An electron in a layer with image forces, a magnetic field and a Neumann wall: Temple and Lehmann bounds

In effective atomic units, H = −½ d²/dz² − 0.25/z + 0.005(z − 3)² acts in the 1D continuum region 0 < z < 6, with ψ = 0 at z = 0 and ∂ψ/∂z = 0 at z = 6. The 1/z term is the attraction to an image charge. A magnetic field B = 0.1 lies in the plane of the walls, and the momentum along them centres its parabola at z = 3. Enclose E, the lowest level.

Bounds, including intermediate ones, are rounded outwards (lower ones down, upper ones up). Gaps and percentages come from the printed numbers.

If E < ρ ≤ E₂, the second level, then (H − E)(H − ρ) ≥ 0. That gives Temple's E ≥ ⟨H⟩ − variance/(ρ − ⟨H⟩) whenever ⟨H⟩ < ρ. A polynomial with one node whose local energy Hψ/ψ is proved to exceed 0.204 shows that E₂ does too. Rounding down, take ρ = 0.2.

Put z = 6x and write ψ = f(x). On 0 < x < 1,
  Hf = [−25x f″ − (75 − 81x + 324x² − 324x³)f]/(1800x).
The measure is dx, and f needs f(0) = 0 and f′(1) = 0. The first three basis functions are
  f₁ = 2x − x²,  Hf₁ = −1/18 + (79/600)x − (81/200)x² + (27/50)x³ − (9/50)x⁴
  f₂ = 3x² − 2x³,  Hf₂ = −1/12 + (1/24)x + (131/600)x² − (63/100)x³ + (9/10)x⁴ − (9/25)x⁵
  f₃ = 4x³ − 3x⁴,  Hf₃ = −(1/3)x + (1/3)x² + (61/200)x³ − (171/200)x⁴ + (63/50)x⁵ − (27/50)x⁶
i, j | ⟨fᵢ, fⱼ⟩ | ⟨fᵢ, Hfⱼ⟩ | ⟨Hfᵢ, Hfⱼ⟩
1, 1 | 8/15 | −9043/756000 | 253681/226800000
1, 2 | 13/30 | −1543/252000 | 384619/226800000
2, 2 | 13/35 | 467/252000 | 2447197/831600000
1, 3 | 38/105 | −97/31500 | 80581/49896000
2, 3 | 9/28 | 1361/252000 | 65269/22176000
3, 3 | 2/7 | 55709/5544000 | 3564439/864864000

Alone, f₁ has ⟨H⟩ = −9043/403200 ≈ −0.02243 and variance 0.001594. Subtracting 0.001594/0.2224 ≈ 0.00717 gives E ≥ −0.02960.
The 2×2 secular equation ε² − 0.179509ε − 0.00578227 ≈ 0 has roots −0.027881 and 0.20740 (rounded up), so E ≤ −0.027881. Lehmann's vector, which maximizes the Temple bound, is near
  f = 5f₁ − 3f₂ = 10x − 14x² + 6x³,
  Hf = −1/36 + (8/15)x − (67/25)x² + (459/100)x³ − (18/5)x⁴ + (27/25)x⁵,
with ⟨H⟩ = −18649/694800 ≈ −0.02684 and variance 2.513e-4. Subtracting 2.513e-4/0.2268 ≈ 0.00111 gives E ≥ −0.02795.
The 3×3 secular equation ε³ − 0.962725ε² + 0.134643ε + 0.00452405 ≈ 0 has roots −0.027881, 0.20710 and 0.78351 (rounded up), so E ≤ −0.027881. Lehmann's vector is near
  f = 45f₁ − 27f₂ + f₃ = 90x − 126x² + 58x³ − 3x⁴,
  Hf = −1/4 + (67/15)x − (1784/75)x² + (8323/200)x³ − (6651/200)x⁴ + (549/50)x⁵ − (27/50)x⁶,
with ⟨H⟩ ≈ −0.0272963 and variance 1.48372e-4. Subtracting 1.48372e-4/0.227296 ≈ 0.0006528 gives E ≥ −0.027950.

More polynomials close the gap, which is given relative to Δ = E₂ − E ≈ 0.233:
functions | Ritz upper | Temple with Ritz's vector | Lehmann lower | gap/Δ | seconds
1 | −0.0224 | −0.0296 | −0.0296 | 0.031 | 0.001
2 | −0.027881 | −0.028093 | −0.027949 | 2.9e-4 | 0.003
3 | −0.027881 | −0.028095 | −0.027947 | 2.8e-4 | 0.004
4 | −0.027890 | −0.027926 | −0.027911 | 9.0e-5 | 0.004
6 | −0.0278915159 | −0.0278915271 | −0.0278915210 | 2.2e-8 | 0.008

At ρ = 0.2, raising the lower bound from −0.027947 to −0.0278915210 closes 84% of the 3-function gap.

The lowest level of H + gz is concave in g, with slope ⟨z⟩. Local-energy bounds put it above −0.024178 at g = 0.001, above −0.031622 at g = −0.001 and below −0.027891 at g = 0. The two chords give 3.713 ≤ ⟨z⟩ ≤ 3.731.